A quantum dot of 21 unit cubes in five layers

Layer 1:
· · · · ·
· A · · ·
· · · · ·
· · · · ·
· · · · ·

Layer 2:
· · · · ·
· B · C ·
· D · · ·
E F G · ·
H · · · ·

Layer 3:
· · · I ·
· · J K L
· · M · ·
· · N · ·
· · · · ·

Layer 4:
· · · · ·
· · · · O
· · P Q ·
· R S T ·
· · · · ·

Layer 5:
· · · · ·
· · · · ·
· · · · ·
· U · · ·
· · · · ·

Layers are stacked along z, with x to the right and y up the page. Bound the lowest eigenvalue λ of the continuum −∇² in the union of A to U, with ψ = 0 on its surface. Where is the coarse lower bound's slack?

Bounds are rounded outwards (lower ones down, upper ones up). Gaps come from the printed bounds.

Enlarging the dot lowers λ, so the enclosing 5×5×5 box gives λ ≥ π²(1/25 + 1/25 + 1/25) ≥ 1.184. The ball of the same volume 21, with a radius just under 1.7115, lies lower too (Faber–Krahn), so λ ≥ π²/1.7115² ≥ 3.369. Along a wall-to-wall chord of length ℓ, the kinetic energy is at least π²/ℓ² per unit probability. Summed over the axis-parallel chords through a point, 1/ℓ² is 1/9 + 1/9 + 1/4 = 17/36 in S; 1/9 + 1/4 + 1/4 = 11/18 in K; 1/4 + 1/4 + 1/4 = 3/4 in P; 1/9 + 1/9 + 1 = 11/9 in F, G, J and N; 1/9 + 1/4 + 1 = 49/36 in B, E, L, M, R and T; 1/4 + 1/4 + 1 = 3/2 in Q; and no less in A, C, D, H, I, O and U. So λ ≥ 17π²/36 ≥ 4.660.

A plane section, which costs at least its own lowest level (certified separately), can replace two of the chords. Each cube then pays for its section and for the chord normal to it.

normal | sections and their lower bounds | a cheapest cube | λ ≥
x | GJMNPS 4.47; ABDF 9.35; CIK 9.58; EH, LO, QT, RU 12.33 | G: 4.47 + π²/9 | 5.56
y | EFGNRSTU 7.59; CJKLO 7.68; MPQ 9.58; AB 12.33; D, H, I 19.73 | F: 7.59 + π²/9 | 8.68
z | PQRST 4.69; BDEFGH 7.62; IJKLMN 7.66; A, C, O, U 19.73 | S: 4.69 + π²/9 | 5.78

The inscribed 1×2×2 box MNPS gives λ ≤ 3π²/2 ≤ 14.81. A better trial state mixes the normalized ground states of four boxes, each extended by zero: u₁ on MNPS (1×2×2, level 14.81), u₂ on PQST (2×2×1, level 14.81), u₃ on GNS (1×1×3, level 20.84) and u₄ on RST (3×1×1, level 20.84). Where they overlap, (∫uᵢuⱼ, ∫∇uᵢ·∇uⱼ) is (0.360, 2.67) for u₁u₂; (0.486, 6.54) for u₁u₃ and u₂u₄; (0.258, 1.56) for u₁u₄; (0.129, 0.779) for u₂u₃; (0.256, 3.10) for u₃u₄. These are rounded to the safe side, and ψ = 10u₁ + 9u₂ + u₃ + 2u₄ has ∫ψ² ≥ 291.682 and ∫|∇ψ|² ≤ 3720.472, so λ ≤ 12.76.

Hersch's method gives each shared face its own number p, and adds p∫ψ² over that face to the energy on one side and −p∫ψ² on the other, which changes nothing in total. Each cube then separates into intervals with these Robin coefficients at their ends (∞ at walls), and λ is at least the lowest cube's level. The table gives each interval's two coefficients and its ground state, with rounded constants and coordinates measured within the cube, and adds up the exact levels, each rounded down.

cube | x ends: ground state | y | z | level ≥
A | (∞, ∞): sin(πx) | (∞, ∞): sin(πy) | (∞, −3): sinh(2.98z) | 9.86 + 9.86 − 8.91 = 10.81
B | (∞, ∞): sin(πx) | (−2.3, ∞): sinh(2.25(1−y)) | (3, ∞): sin(2.46(1−z)) | 9.86 − 5.06 + 6.03 = 10.83
C | (∞, ∞): sin(πx) | (∞, ∞): sin(πy) | (∞, −3): sinh(2.98z) | 9.86 + 9.86 − 8.91 = 10.81
D | (∞, ∞): sin(πx) | (−3, 2.3): cosh(3.00(1−y) + 1.0) | (∞, ∞): sin(πz) | 9.86 − 9.02 + 9.86 = 10.70
E | (∞, −2.3): sinh(2.25x) | (3, ∞): sin(2.46(1−y)) | (∞, ∞): sin(πz) | −5.06 + 6.03 + 9.86 = 10.83
F | (2.3, −2.3): exp(2.3x) | (∞, 3): sin(2.46y) | (∞, ∞): sin(πz) | −5.29 + 6.03 + 9.86 = 10.60
G | (2.3, ∞): sin(2.35(1−x)) | (∞, ∞): sin(πy) | (∞, −2.2): sinh(2.14z) | 5.50 + 9.86 − 4.58 = 10.78
H | (∞, ∞): sin(πx) | (∞, −3): sinh(2.98y) | (∞, ∞): sin(πz) | 9.86 − 8.91 + 9.86 = 10.81
I | (∞, ∞): sin(πx) | (−3, ∞): sinh(2.98(1−y)) | (∞, ∞): sin(πz) | 9.86 − 8.91 + 9.86 = 10.81
J | (∞, 1.2): sin(2.09x) | (−2, ∞): sinh(1.92(1−y)) | (∞, ∞): sin(πz) | 4.37 − 3.67 + 9.86 = 10.56
K | (−1.2, 2.3): sinh(1.11(1−x) + 0.53) | (∞, 3): sin(2.46y) | (3, ∞): sin(2.46(1−z)) | −1.24 + 6.03 + 6.03 = 10.82
L | (−2.3, ∞): sinh(2.25(1−x)) | (∞, ∞): sin(πy) | (∞, 3): sin(2.46z) | −5.06 + 9.86 + 6.03 = 10.83
M | (∞, ∞): sin(πx) | (−0.3, 2): sin(0.831(1−y) + 0.39) | (∞, −1): z | 9.86 + 0.68 = 10.54
N | (∞, ∞): sin(πx) | (∞, 0.3): sin(1.74y) | (2.2, −1.5): sinh(1.47z + 0.81) | 9.86 + 3.03 − 2.16 = 10.73
O | (∞, ∞): sin(πx) | (∞, ∞): sin(πy) | (−3, ∞): sinh(2.98(1−z)) | 9.86 + 9.86 − 8.91 = 10.81
P | (∞, 1.6): sin(2.20x) | (−0.4, ∞): sin(1.26(1−y)) | (1, ∞): sin(2.03(1−z)) | 4.83 + 1.59 + 4.11 = 10.53
Q | (−1.6, ∞): sinh(1.43(1−x)) | (0.2, ∞): sin(1.69(1−y)) | (∞, ∞): sin(πz) | −2.04 + 2.85 + 9.86 = 10.67
R | (∞, −2.3): sinh(2.25x) | (∞, ∞): sin(πy) | (∞, 3): sin(2.46z) | −5.06 + 9.86 + 6.03 = 10.83
S | (2.3, 1.4): cos(1.65x − 0.95) | (∞, 0.4): sin(1.79y) | (1.5, ∞): sin(2.17(1−z)) | 2.72 + 3.20 + 4.72 = 10.64
T | (−1.4, ∞): sinh(1.14(1−x)) | (∞, −0.2): sin(1.43y) | (∞, ∞): sin(πz) | −1.31 + 2.05 + 9.86 = 10.60
U | (∞, ∞): sin(πx) | (∞, ∞): sin(πy) | (−3, ∞): sinh(2.98(1−z)) | 9.86 + 9.86 − 8.91 = 10.81

Hence λ ≥ 10.53, set by P, which beats the planes' 8.68. Subdividing tightens this. Each row below uses the optimal p on its grid for the lower bound, and Rayleigh–Ritz with piecewise triquadratic functions for the upper one. Graded parts grow as 1:3:5 from both ends.

parts per side | numbers p | functions | lower | upper | gap/upper | time
1 | 22 | 45 | 10.63 | 11.95 | 11% | 10 ms
2 equal | 340 | 771 | 10.92 | 11.73 | 6.9% | 70 ms
4 equal | 3376 | 8295 | 11.25 | 11.64 | 3.4% | 0.9 s
4 graded | 3376 | 8295 | 11.35 | 11.61 | 2.2% | 0.9 s
6 graded | 12132 | 30635 | 11.46 | 11.60 | 1.2% | 6.8 s

With undivided cubes, the best p makes all 21 levels equal, and their Lagrange multipliers act as probabilities. On the best trial state the 21 inequalities have a total slack of 11.60 − 10.63 ≈ 0.97. The shares, uncertified, are:

cube | multiplier | trial probability | slack
S | 33.3% | 35.1% | 44.4%
P | 25.4% | 27.4% | 27.7%
N | 11.1% | 11.0% | 4.8%
M | 11.6% | 10.1% | 7.5%
T | 6.7% | 7.5% | 3.5%
Q | 7.4% | 7.1% | 3.7%
R | 2.8% | 1.3% | 6.4%
J | 0.7% | 0.2% | 1.0%
G | 0.3% | 0.2% | 0.6%
the other twelve together | 0.7% | 0.1% | 0.4%